Two-electron density-matrix bounds for trans-1,2-disilylethylene (H₃SiCHCHSiH₃) with Si1–H3 at 2.5 Å, (8e, 8o)

The model geometry is C2h, with these bond lengths in Å: Si1–C1, Si2–C2 1.88; C1–C2 1.33; C1–H1, C2–H5 1.09; Si1–H2, Si1–H4, Si2–H7, Si2–H8 1.47; Si1–H3, Si2–H6 1.46. Angles: C2–C1–Si1 126°, H1–C1–Si1 117°, H3–Si1–C1 110°, H2–Si1–C1 109°. Dihedrals: H2–Si1–C1–C2 120°, Si2–C2–C1–Si1 180°, C2–C1–Si1–H3 0°, H5–C2–C1–Si1 0°, H1–C1–Si1–H3 180°. From there Si1–H3 is set to 2.5 Å, the pieces moving rigidly. H is the Coulomb Hamiltonian of 8 electrons in the 8 natural orbitals of a ¹A′ CASSCF/6-31G solution, with 20 inner orbitals (16 a′, 4 a″) kept full. This finite model is defined by its integrals in double precision, and its lower bounds say nothing about the continuum.

Orbitals (Cs labels; main atomic weights):
1 (a′): σ(C1–C2); C1 2p 37%, C2 2p 25%, C2 2s 23%
2 (a′): σ(Si2–C2); C2 2p 49%, Si2 3p 28%
3 (a″): π(C1–C2); C1 2p 49%, C2 2p 48%
4 (a′): σ(Si1–H3); H3 1s 54%, Si1 3p 36%
5 (a′): σ*(Si1–H3); H3 1s 45%, Si1 3p 41%
6 (a″): π*(C1–C2); C2 2p 50%, C1 2p 48%
7 (a′): σ*(Si2–C2); Si2 3p 34%, C2 2s 23%, Si2 3s 16%
8 (a′): σ*(C1–C2); C2 2p 36%, C1 2p 24%, C1 2s 22%

The determinant Φ with occupations |22220000⟩ lies at −657.9485 hartree. E is H's lowest singlet eigenvalue, in millihartree (mEh) from there, and −E will be called the correlation energy. How closely does each positivity condition bound E, and what does it forbid?

Energy bounds are rounded outwards (lower ones down, upper ones up). The gaps and percentages that follow come from the printed numbers, and are rounded down where marked ≥.

⟨H⟩ is linear in the one- and two-electron density matrices (the moments), so its minimum under conditions that every state obeys is a lower bound, here certified in interval arithmetic. The minimizing moments are called the optimum. With annihilators a, occupations n = a†a and their total N, ⟨B†B⟩ ≥ 0 for any linear combination B of monomials aa (D), a†a† (Q) or a†a (G). For aaa (T1) or a†aa (T2), the three-electron terms cancel in ⟨B†B + BB†⟩ ≥ 0. The moments are spin-invariant, and obey the sum rules ⟨X(N − 8)⟩ = ⟨XS_z⟩ = 0 for X = 1 or a†a. So the 8 electrons form 10 singlet and 18 triplet pairs, as do the 8 holes. The 616 distinct moments fill blocks of these sizes.
operators | A′ | A″
D, Q, spin 0 | 24 | 12
D, Q, spin 1 | 16 | 12
G, spin 0 | 40 | 24
G, spin 1 | 40 | 24
T1, spin 1/2 | 94 | 74
T1, spin 3/2 | 26 | 30
T2, spin 1/2 | 288 | 224
T2, spin 3/2 | 120 | 104

H couples Φ by V = 141 mEh to a function with occupations |22202000⟩ that lies Δ = 387 above it, so those two alone reach about Δ/2 − √(V² + Δ²/4) = −46. Full CI (924 ¹A′ functions) gives a state Ψ with the leading weights |22220000⟩ 0.855, |22202000⟩ 0.090, |22020200⟩ 0.026, |12120101⟩ 0.0053, |20220020⟩ 0.0047, |22002200⟩ 0.0028 and occupations 1.983, 1.979, 1.927, 1.810, 0.190, 0.074, 0.020, 0.017. Ψ proves E ≤ −120.9212 and is numerically exact, so a lower bound's gap to that is its own slack. Among cheaper upper bounds, CISD (87 functions) gives −110.2, CISDT (299 functions) gives −110.4 and CISDTQ (625 functions) gives −120.59.

In the ladder, Pauli caps each spin orbital at one electron. An eigenvalue is the least value of a condition's mean square over B with coefficients of norm 1, and the last column has those below −10⁻⁵ of the next two conditions, at each optimum.
conditions | E ≥ | gap | gap over −E | seconds | eigenvalues
D | −3834 | 3713.0788 | 3071% | 0.1 | Q −3.0, G −12
D+Pauli | −2714 | 2593.0788 | 2144% | 0.1 | Q −1.0, G −6.0
DQ | −773 | 652.0788 | 539% | 0.1 | G −2.4, T1 −0.50
DG | −129.41 | 8.4888 | 7.0% | 0.2 | Q −0.063, T1 −0.061
DQG | −126.34 | 5.4188 | 4.5% | 0.3 | T1 −0.0045, T2 −0.0097
DQG+T1 | −122.394 | 1.4728 | 1.2% | 0.6 | T2 −0.0017
DQG+T2 | −121.1156 | 0.1944 | 0.16% | 4.4 | –
DQG+T1+T2 | −121.1150 | 0.1938 | 0.16% | 4.9 | –

D alone lets orbital 1 [σ(C1–C2)] hold 3.79 electrons, and Pauli closes 30% of the D gap.

The D+Pauli optimum violates Q, for example on orbital 4 [σ(Si1–H3)]. For B = a†₄↑a†₄↓, B†B = (1−n₄↑)(1−n₄↓) = 1 − n₄↑ − n₄↓ + n₄↑n₄↓ has the mean 0.095 in Ψ, but −1.000 in that optimum. In all, Q closes 75% of the D+Pauli gap. Imposing this inequality alone gives E ≥ −2584, or 6.7% of the gain from Q.

The DQ optimum violates G, for example on orbitals 1 [σ(C1–C2)], 4 [σ(Si1–H3)] and 7 [σ*(Si2–C2)]. Take B₁ = a†₄↑a₇↓ and B₂ = a†₄↑a₁↓.
rounded mean of | Ψ | DQ
B₁†B₁ = (1−n₄↑)n₇↓ = n₇↓ − n₄↑n₇↓ | 0.001 | 0.117
B₂†B₂ = n₁↓(1−n₄↑) = n₁↓ − n₁↓n₄↑ | 0.094 | 0.064
B₁†B₂ = (1 − n₄↑)a†₇↓a₁↓ | 0.000 | −0.317
In the last column the cross term's size exceeds the Cauchy–Schwarz limit √(0.117×0.064) = 0.087. For B = B₁ + B₂, ⟨B†B⟩ = 0.117 + 0.064 − 2×0.317 = −0.453, against 0.095 in Ψ. In all, G closes 99.2% of the DQ gap. Imposing this 2×2 block alone gains next to nothing. All of G on these 3 orbitals gives E ≥ −771, or 0.3% of the gain from G.

The DG optimum violates Q, for example on orbitals 3 [π(C1–C2)], 4 [σ(Si1–H3)] and 5 [σ*(Si1–H3)]. Take B₁ = a†₅↑a†₅↓, B₂ = a†₄↑a†₄↓ and B₃ = a†₃↑a†₃↓.
rounded mean of | Ψ | DG
B₁†B₁ = (1−n₅↑)(1−n₅↓) = 1 − n₅↑ − n₅↓ + n₅↑n₅↓ | 0.905 | 0.903
B₂†B₂ = (1−n₄↑)(1−n₄↓) = 1 − n₄↑ − n₄↓ + n₄↑n₄↓ | 0.095 | 0.093
B₃†B₃ = (1−n₃↑)(1−n₃↓) = 1 − n₃↑ − n₃↓ + n₃↑n₃↓ | 0.030 | 0.035
B₁†B₂ = a₅↓a₅↑a†₄↑a†₄↓ = a†₄↑a†₄↓a₅↓a₅↑ | −0.293 | −0.293
B₁†B₃ = a₅↓a₅↑a†₃↑a†₃↓ = a†₃↑a†₃↓a₅↓a₅↑ | 0.000 | 0.005
B₂†B₃ = a₄↓a₄↑a†₃↑a†₃↓ = a†₃↑a†₃↓a₄↓a₄↑ | 0.000 | −0.047
For B = B₁ + 3B₂ + 2B₃, the last column gives ⟨B†B⟩ = 0.903 + 9×0.093 + 4×0.035 − 6×0.293 + 4×0.005 − 12×0.047 = −0.422, against 0.122 in Ψ. In all, Q closes 36% of the DG gap. Imposing this 3×3 block alone gives E ≥ −129.34, or 2.3% of the gain from Q. All of Q on these 3 orbitals gives E ≥ −129.32, or 2.9% of that gain.

The DQG optimum violates T1, for example on orbitals 3 [π(C1–C2)], 4 [σ(Si1–H3)] and 5 [σ*(Si1–H3)]. For B = a₅↑a₄↑a₃↑ (braces are anticommutators), {B†, B} = n₃↑n₄↑n₅↑ + (1−n₃↑)(1−n₄↑)(1−n₅↑) = 1 − n₃↑ − n₄↑ − n₅↑ + n₃↑n₄↑ + n₃↑n₅↑ + n₄↑n₅↑ has the rounded mean 0.0000 in Ψ, but −0.0011 in that optimum. In all, T1 closes 73% of the DQG gap. Imposing this inequality alone gives E ≥ −126.27, or 1.8% of the gain from T1. All of T1 on these 3 orbitals gives E ≥ −126.26, or 2.0% of that gain.

The DQG optimum violates T2, for example on orbitals 4 [σ(Si1–H3)], 5 [σ*(Si1–H3)] and 6 [π*(C1–C2)]. For B = a†₆↓a₅↑a₄↑, {B†, B} = n₄↑n₅↑(1−n₆↓) + (1−n₄↑)(1−n₅↑)n₆↓ = n₆↓ + n₄↑n₅↑ − n₄↑n₆↓ − n₅↑n₆↓ has the rounded mean 0.0000 in Ψ, but −0.0014 in that optimum. In all, T2 closes 96% of the DQG gap. Imposing this inequality alone gives E ≥ −126.28, or 1.1% of the gain from T2. All of T2 on these 3 orbitals gives E ≥ −126.28, or 1.1% of that gain.

The DQG+T1 optimum violates T2, for example on orbitals 3 [π(C1–C2)], 4 [σ(Si1–H3)], 5 [σ*(Si1–H3)] and 6 [π*(C1–C2)]. Take B₁ = a†₅↓a₆↑a₄↑ and B₂ = a†₄↓a₄↑a₃↑.
rounded mean of | Ψ | DQG+T1
{B₁†, B₁} = n₄↑(1−n₅↓)n₆↑ + (1−n₄↑)n₅↓(1−n₆↑) = n₅↓ − n₄↑n₅↓ + n₄↑n₆↑ − n₅↓n₆↑ | 0.12459 | 0.13201
{B₂†, B₂} = n₃↑n₄↑(1−n₄↓) + (1−n₃↑)(1−n₄↑)n₄↓ | 0.00011 | 0.00000
{B₁†, B₂} = −[n₄↑ + (1−n₄↑)]a†₄↓a†₆↑a₅↓a₃↑ = −a†₄↓a†₆↑a₅↓a₃↑ | −0.00297 | −0.00248
In the last column B₂ has a mean square of about zero, which by Cauchy–Schwarz leaves no room for such a cross term. For B = B₁ + 34B₂, ⟨B†B + BB†⟩ = 0.13201 + 1156×0.00000 − 68×0.00248 = −0.03663, against 0.04979 in Ψ. In all, T2 closes 87% of the DQG+T1 gap. Imposing this 2×2 block alone gains next to nothing. All of T2 on these 4 orbitals gives E ≥ −122.365, or 2.3% of the gain from T2.

The optima's moments, here and above, are uncertified. In this selection, n with no arrow counts both spins, and S is an orbital's spin.
rounded mean of | Ψ | DQG+T1+T2 | DQG+T1 | DQG | DQ
n₁ | 1.983 | 1.983 | 1.982 | 1.981 | 1.456
n₂ | 1.979 | 1.978 | 1.977 | 1.976 | 1.189
n₃ | 1.927 | 1.927 | 1.925 | 1.918 | 1.474
n₄ | 1.810 | 1.810 | 1.809 | 1.809 | 1.000
n₅ | 0.190 | 0.190 | 0.191 | 0.192 | 1.000
n₆ | 0.074 | 0.074 | 0.076 | 0.082 | 0.526
n₇ | 0.020 | 0.020 | 0.021 | 0.024 | 0.808
n₈ | 0.017 | 0.018 | 0.018 | 0.019 | 0.547
a†₅↑a†₅↓a₄↓a₄↑ | −0.293 | −0.293 | −0.293 | −0.293 | 0.000
a†₆↑a†₆↓a₃↓a₃↑ | −0.169 | −0.169 | −0.172 | −0.177 | −0.271
a†₇↑a†₇↓a₂↓a₂↑ | −0.074 | −0.074 | −0.075 | −0.086 | −0.078
S₃·S₆ | −0.007 | −0.006 | −0.007 | −0.005 | −0.001

So −121.1150 ≤ E ≤ −120.9212. CISD provably holds at least 110.2/126.34 ≥ 87.2% of the correlation energy by DQG, and 110.2/121.1150 ≥ 90.9% by DQG+T1+T2.